Resonant atoms and molecules on the honeycomb lattice at filling 1

Each site of the infinite honeycomb lattice holds any number of atoms a and molecules b, with n = n_a + 2n_b. A site has 3 neighbours.
H = −Σ_⟨ij⟩ K_ij + Σ u_i, with K_ij = a_i†a_j + ½b_i†b_j + h.c. and u = 5n(n − 1) + 10n_b − (5/4)(b†a² + h.c.).
Bound e, the lowest energy per site at mean density ⟨n⟩ = 1.

Bounds and percentage ranges are rounded outwards (lower ends down, upper ends up), and the tail's coefficients down. Gaps and other percentages come from the printed numbers.

Anderson's bound writes H as a sum of overlapping cluster Hamiltonians h, each at least its lowest level. A chemical potential handles the density: replacing u by v = u − 0.2n shifts e by −0.2. Each h conserves N = Σ n, so small N can be diagonalized (levels at or near the minimum are rounded down, to certified floors). For the tail of large N, h is bounded by a sum of one-site floors, since ±K_ij ≤ n_i + n_j, and b†a² + h.c. ≤ 4n_b + ¼n_a(n_a − 1) gives u ≥ −(75/16)n + (75/16)n².
A bond has h = −K₁₂ + (1/3)(v₁ + v₂). On |b, 0⟩, |a, a⟩, |a², 0⟩ (symmetrized) it is [181/30, 0, −(5/12)√2; 0, −2/15, −2; −(5/12)√2, −2, 3.2]. For N = 0…2 the lowest levels are 0, −1.067, −1.079. For whole n the floor is 1.5625n² − (631/240)n ≥ 2n − 46/15 on each end, so h ≥ 2N − 92/15, which is at least −0.1334 from N = 3 on. So e ≥ 0.2 + 3/2 × (−1.079) ≥ −1.419.

For the star of bonds around a site, let h be 0.67u − 2.22n at the centre, plus the mean of 0.33u − 0.14n − 1.5K over its 3 neighbours. For N = 0…7 the lowest levels are 0, −2.523, −3.023, −3.286, −3.301, −2.856, −2.095, −1.032. For whole n the floor is 3.1406n² − 6.8607n ≥ n − 4.7201 on the centre and 0.51562n² − 1.0623n ≥ n − 2.06212 on each of 3 tips, so h ≥ N − 10.907, which is at least −2.907 from N = 8 on. The stars add up to H with u replaced by u − 2.36n, so e ≥ 2.36 − 3.301 ≥ −0.941.

Trial states bound e from above. The best Gutzwiller product of one-site states that was found has probabilities P(0), P(1), … ≈ 0.128, 0.748, 0.121, 0.003, <0.001, … with |⟨a⟩| = 0.77 and |⟨b⟩| = 0.02. From its unrounded amplitudes, on-site energy 1.277 and hopping −1.766 give e ≤ −0.489. Products of clusters of 2 sites, holding 1/3 of the bonds, give −0.539. Those of 4 sites, holding 1/2 of the bonds, give −0.569.

In the table, a cluster's bonds first have equal weights within a class, each with its share of its ends. Then each u, n and bond gets its own weight. The chemical potential is optimized for every entry. Sectors up to the listed N are certified one by one, on symmetric states, which hold the lowest level by Perron–Frobenius. A double star is a bond and every bond that touches it. Gaps from the reweighted bounds to −0.569 are relative to T = 1.76, the size of the hopping energy in the cluster product.
clusters | sites | N ≤ | states in the largest sector | e ≥ (equal) | e ≥ (reweighted) | gap | seconds
bonds | 2 | 18 | 195 | −1.419 | −1.419 | 48% | 0.1
pairs of adjacent bonds | 3 | 6 | 66 | −1.135 | −1.096 | 30% | 0.07
stars | 4 | 8 | 248 | −0.977 | −0.941 | 21% | 0.1
double stars | 6 | 11 | 9059 | −0.902 | −0.843 | 16% | 1
hexagons | 6 | 11 | 4832 | −0.921 | −0.921 | 20% | 0.3

Once averaged over the lattice's symmetries, a state has the same ⟨n⟩, ⟨u⟩ and ⟨K⟩ throughout each class, and reweighting exploits that. The optimum of the equally weighted double stars has these uncertified averages:
part | averages | its best share of the class's u or K
α: 2 sites of degree 3 | ⟨n⟩ = 1.00, ⟨u⟩ = 1.05 | 0.79
β: 4 sites of degree 1 | ⟨n⟩ = 1.00, ⟨u⟩ = 0.73 | 0.21
1 bond α–α | ⟨K⟩ = 1.04 | 0.36
4 bonds α–β | ⟨K⟩ = 1.26 | 0.64
After reweighting, ⟨u⟩ = 1.00 on sites and ⟨K⟩ = 1.23 on bonds. Leaving the weights of n, of u or of the bonds unoptimized gives −0.864, −0.891 or −0.877. With all weights free, also making equivalent sites agree on every P(n) up to n = 4 adds nothing visible. At the reweighted optimum (−0.843) the 6-site cluster has N = 6, and P(n) ≈ 0.100, 0.801, 0.097, 0.002, <0.001, … on a site of degree 3, against 0.119, 0.764, 0.114, 0.003, <0.001, … in the cluster product. Thus −0.843 ≤ e ≤ −0.569, and the Gutzwiller bound is too high by 4.5% to 21% of T.

With the hopping scaled by s, using reweighted double stars:
s | e ≥ | Gutzwiller e ≤
1/4 | −0.042 | 0.000
1/2 | −0.180 | 0.000
3/4 | −0.444 | −0.119
5/4 | −1.348 | −0.976
3/2 | −1.919 | −1.528
2 | −3.171 | −2.740
As e is concave in s, the true hopping energy at s = 1 is at least (−3.171 + 0.569)/1 = −2.602 and at most (−0.569 + 0.18)/0.5 = −0.778.